The Ising ferromagnet in a field on a three-dimensional net with coordination 4 and 6, from its Lee–Yang zeros

The infinite net has sites A, B and C in each cell (r₁,r₂,r₃). The bonds are A–A(1,0,0), A–B, A–C, A–C(0,0,−1), A–C(0,1,−1), B–C, B–C(0,1,0), B–C(0,1,−1) and their translates, where a bare letter means cell 0. Relative to all spins up, each bond of unlike spins has weight u = e^(−2βJ) = 3/5, and each down spin z = e^(−2βh) = 1/2. Bound p = lim (ln Z)/N per site.

Bounds are rounded outwards (lower ones down, upper ones up), and the table's gaps come from the printed numbers.

By Lee and Yang all zeros lie at z = e^(iθ), so p is the mean of g(x) = ½ ln(1/4 + (1/2)x) over x = 2 − 2cos θ in [0, 4], and g's derivatives alternate in sign. The cluster expansion p = Σ bₖzᵏ gives cₖ = ⟨cos kθ⟩ = −k bₖ, and then ⟨x⟩ = 2 − 2c₁, ⟨x²⟩ = 6 − 8c₁ + 2c₂, and so on.

A cell has one site of coordination 4 and two sites of coordination 6, eight bonds, two triangles and three four-rings. Expanding the density of down spins on Weitz's tree of self-avoiding walks gives, per cell of three sites:
3b₁ = u⁴ + 2u⁶, so c₁ ≈ −0.07430
3b₂ = (7/2)u⁸ − 5u¹², so c₂ ≈ −0.03194
3b₃ = 5u¹⁰ + (13/3)u¹² − 18u¹⁴ − 12u¹⁶ + (65/3)u¹⁸, so c₃ ≈ −0.02438
3b₄ = 6u¹² + 22u¹⁴ − (197/4)u¹⁶ − 76u¹⁸ + 88u²⁰ + 126u²² − (235/2)u²⁴, so c₄ ≈ −0.01734
3b₅ = 9u¹⁴ + 61u¹⁶ − 90u¹⁸ − (1729/5)u²⁰ + 205u²² + 903u²⁴ − 326u²⁶ − 1138u²⁸ + (3612/5)u³⁰, so c₅ ≈ −0.01393
3b₆ = 19u¹⁶ + 124u¹⁸ − (91/2)u²⁰ − 1283u²² + (301/6)u²⁴ + 4259u²⁶ + 990u²⁸ − 8909u³⁰ − 360u³² + 9969u³⁴ − (28885/6)u³⁶, so c₆ ≈ −0.01150
The next cₖ are about −0.00970, −0.00835.

For k = 0, 1, …, the moments mₖ = ⟨xᵏ⟩ begin 1, 33572/15625, then about 6.53056, 21.8946, 76.8890, 277.418. The means of (4 − x)xᵏ begin 28928/15625, then about 2.06387, 4.22760, 10.6896, 30.1380. These means, and the rules and series below, use the unrounded cₖ.

A Gauss, Radau or Lobatto rule replaces the spectrum by a few weighted nodes with the same moments up to order K, fixing none, one or both ends of x's range as nodes. The others are the roots of a polynomial that is orthogonal under the weight which vanishes at those ends. The rule integrates a Hermite interpolant of g, whose remainder has one sign, so rules with a node at 0 give lower bounds and the others upper bounds.
K = 1: Lobatto gives 0.46285 g(0) + 0.53715 g(4) ≈ −0.32082 + 0.21780, so p ≥ −0.104.
   Gauss gives g(2.149), so p ≤ 0.141.
K = 2: Radau gives 0.2931 g(0) + 0.70691 g(3.0394) ≈ −0.2032 + 0.2018, so p ≥ −0.002.
   Radau gives 0.6417 g(1.115) + 0.3583 g(4) ≈ −0.0686 + 0.1453, so p ≤ 0.077.
K = 3: Lobatto gives 0.21096 g(0) + 0.51627 g(2.048) + 0.27277 g(4) ≈ −0.1462 + 0.0625 + 0.1106, so p ≥ 0.026.
   Gauss, from the roots of x² − 4.108x + 2.296, gives 0.4659 g(0.6673) + 0.5341 g(3.441) ≈ −0.125 + 0.181, so p ≤ 0.056.
K = 4: Radau, from the roots of x² − 5.056x + 5.177, gives 0.1631 g(0) + 0.4035 g(1.426) + 0.4334 g(3.630) ≈ −0.113 − 0.008 + 0.157, so p ≥ 0.036.
   Radau, from the roots of x² − 3.1018x + 1.1744, gives 0.3624 g(0.4414) + 0.4194 g(2.660) + 0.2182 g(4) ≈ −0.1365 + 0.0959 + 0.0885, so p ≤ 0.048.

Gaps are relative to the last row's midpoint, p ≈ 0.0426.
K | p ≥ | p ≤ | gap/p
5 | 0.0400 | 0.0449 | 12%
6 | 0.0415 | 0.0436 | 4.9%
7 | 0.04210 | 0.04299 | 2.1%
8 | 0.04236 | 0.04276 | 0.94%
These rules and 8 exact moments took 3 s. Up to K = 2 the lower rules don't beat the trivial p ≥ 0. The cluster expansion begins with about 0.03715 + 0.003992 + 0.001016 + 0.0002710 ≈ 0.04243. Over a range of z, until the bounds grow wide, K = 8 gives:
z | p ≥ | p ≤
1/10 | 0.007598 | 0.007599
1/4 | 0.019720 | 0.019722
1/2 | 0.04236 | 0.04276
3/4 | 0.063 | 0.078

The magnetization is M = ⟨(3/4)/(1/4 + (1/2)x)⟩. That function's derivatives have the opposite signs, so the K = 8 rules swap sides and give 0.8966 ≤ M ≤ 0.9036. Using only |cₖ| ≤ 1 beyond order 8 would leave a gap of 0.00079 in p, 2.0 times the one in the row K = 8.